A one-dimensional mixture of four Bose gases with contact repulsion

Spinless particles fill an infinite line, with ħ = 1, total density 1 and pair potentials λc δ(x − x′). We bound the ground-state energy per particle, E, at λ = 0.02, 0.2, 1 and 5.

Species | Density | Mass | c with A | c with B | c with C | c with D
A (boson) | 0.2 | 1 | 6 | 5 | 3 | 4
B (boson) | 0.1 | 4 | 5 | 6 | 3 | 2
C (boson) | 0.5 | 2 | 3 | 3 | 5 | 4
D (boson) | 0.2 | 1.25 | 4 | 2 | 4 | 4

Bounds on E and e(γ) are rounded outwards (lower ones down, upper ones up). Gaps come from the printed numbers.

A Lieb–Liniger gas of density n, inverse mass μ and coupling g has the energy density μn³e(γ)/2, with γ = g/(μn). Here e rises from γ at weak coupling to π²/3, and is enclosed from its integral equation, at the unrounded γ. The lowest state of any symmetry is bosonic, so this is a lower bound for any set of species that share μ and g. Split H into such pieces, where the μ's of those that hold a species add to at most its 1/mass, and the g's of those that hold a pair to at most its λc. The pieces' energies add to a lower bound.

λ | Piece | n | μ | g | γ | e(γ) ≥ | Energy
0.02 | ABCD | 1 | 0.18 | 0.04 | 0.222 | 0.18094 | 0.016285
0.02 | ACD | 0.9 | 0.16 | 0.02 | 0.139 | 0.11816 | 0.006891
0.02 | AB | 0.3 | 0.023 | 0.018 | 2.61 | 1.2438 | 0.000386
0.02 | BC | 0.6 | 0.047 | 0.02 | 0.709 | 0.48785 | 0.002476
0.02 | CD | 0.7 | 0.113 | 0.02 | 0.253 | 0.20300 | 0.003934
0.02 | A | 0.2 | 0.637 | 0.042 | 0.330 | 0.25632 | 0.000653
So E ≥ 0.03062. Unused coupling: AB 0.042, AD 0.02, BB 0.042.
0.2 | ABCD | 1 | 0.21 | 0.4 | 1.90 | 1.016 | 0.1067
0.2 | ACD | 0.9 | 0.14 | 0.2 | 1.59 | 0.8973 | 0.0458
0.2 | BC | 0.6 | 0.0386 | 0.2 | 8.64 | 2.204 | 0.0092
0.2 | CD | 0.7 | 0.106 | 0.2 | 2.70 | 1.268 | 0.0231
0.2 | A | 0.2 | 0.65 | 0.6 | 4.62 | 1.702 | 0.0044
0.2 | B | 0.1 | 0.0014 | 0.6 | 4290 | 3.286 | 2×10⁻⁶
So E ≥ 0.189. Unused coupling: AB 0.6, AD 0.2.
1 | ABCD | 1 | 0.25 | 1.7 | 6.80 | 2.019 | 0.2524
1 | ACD | 0.9 | 0.25 | 1.28 | 5.69 | 1.875 | 0.1709
1 | AD | 0.4 | 0.3 | 1 | 8.33 | 2.177 | 0.0209
1 | A | 0.2 | 0.2 | 2.02 | 50.5 | 3.044 | 0.0024
So E ≥ 0.446. Unused coupling: AB 3.3, AC 0.02, AD 0.02, BB 4.3, BC 1.3, BD 0.3, CC 2.02, CD 1.02, DD 0.02.
5 | ABCD | 1 | 0.25 | 8.4 | 33.6 | 2.931 | 0.3664
5 | ACD | 0.9 | 0.25 | 6.6 | 29.3 | 2.885 | 0.2629
5 | AD | 0.4 | 0.3 | 5 | 41.7 | 2.996 | 0.0288
5 | A | 0.2 | 0.2 | 10 | 250 | 3.237 | 0.0026
So E ≥ 0.660. Unused coupling: AB 16.6, BB 21.6, BC 6.6, BD 1.6, CC 10, CD 5.

From above, a group of species shares one Lieb–Liniger wavefunction, with μ averaged over its particles and g over its pairs. Groups that overlap are independent, and add the mean field λc n n′ for each two of their species. Separate domains divide the line; n is then the density inside one, and its energy is weighted by its share.

λ | Group | Domain (share) | n | μ | g | γ | e(γ) ≤ | Energy
0.02 | A | 1 (0.73) | 20/73 | 1 | 0.12 | 0.438 | 0.3274 | 0.002457
0.02 | C | 1 (0.73) | 50/73 | 0.5 | 0.1 | 0.292 | 0.2306 | 0.013523
0.02 | B | 2 (0.27) | 10/27 | 0.25 | 0.12 | 1.30 | 0.7762 | 0.001331
0.02 | D | 2 (0.27) | 20/27 | 0.8 | 0.08 | 0.135 | 0.1152 | 0.005057
Mean field adds 0.011182, so E ≤ 0.03355.
0.2 | AC | 1 (0.73) | 70/73 | 9/14 | 209/245 | 1.38 | 0.8140 | 0.1684
0.2 | B | 2 (0.27) | 10/27 | 0.25 | 1.2 | 13.0 | 2.484 | 0.0043
0.2 | D | 2 (0.27) | 20/27 | 0.8 | 0.8 | 1.35 | 0.7996 | 0.0351
Mean field adds 0.0296, so E ≤ 0.238.
1 | AC | 1 (0.71) | 70/71 | 9/14 | 209/49 | 6.73 | 2.012 | 0.4400
1 | BD | 2 (0.29) | 30/29 | 37/60 | 10/3 | 5.23 | 1.806 | 0.1788
So E ≤ 0.619.
5 | AD | 1 (0.45) | 8/9 | 0.9 | 22.5 | 28.1 | 2.870 | 0.4082
5 | B | 2 (0.08) | 1.25 | 0.25 | 30 | 96.0 | 3.158 | 0.0617
5 | C | 3 (0.47) | 50/47 | 0.5 | 25 | 47.0 | 3.028 | 0.4284
So E ≤ 0.899.

Method | λ = 0.02 | λ = 0.2 | λ = 1 | λ = 5
E ≥, pieces of one species (0.04 s per λ) | 0.01255 | 0.063 | 0.106 | 0.122
E ≥, pieces of up to two species (0.1 s) | 0.02283 | 0.133 | 0.264 | 0.328
E ≥, pieces of up to three species (0.2 s) | 0.02956 | 0.179 | 0.402 | 0.587
E ≥, pieces of up to four species (0.2 s) | 0.03062 | 0.189 | 0.446 | 0.660
E ≤, all independent | 0.03556 | 0.294 | 1.257 | 5.873
E ≤, one group | 0.03439 | 0.242 | 0.623 | 0.925
E ≤, all apart | 0.04213 | 0.277 | 0.647 | 0.902
E ≤, best grouping | 0.03355 | 0.238 | 0.619 | 0.899
best gap/upper bound | 8.7% | 21% | 28% | 27%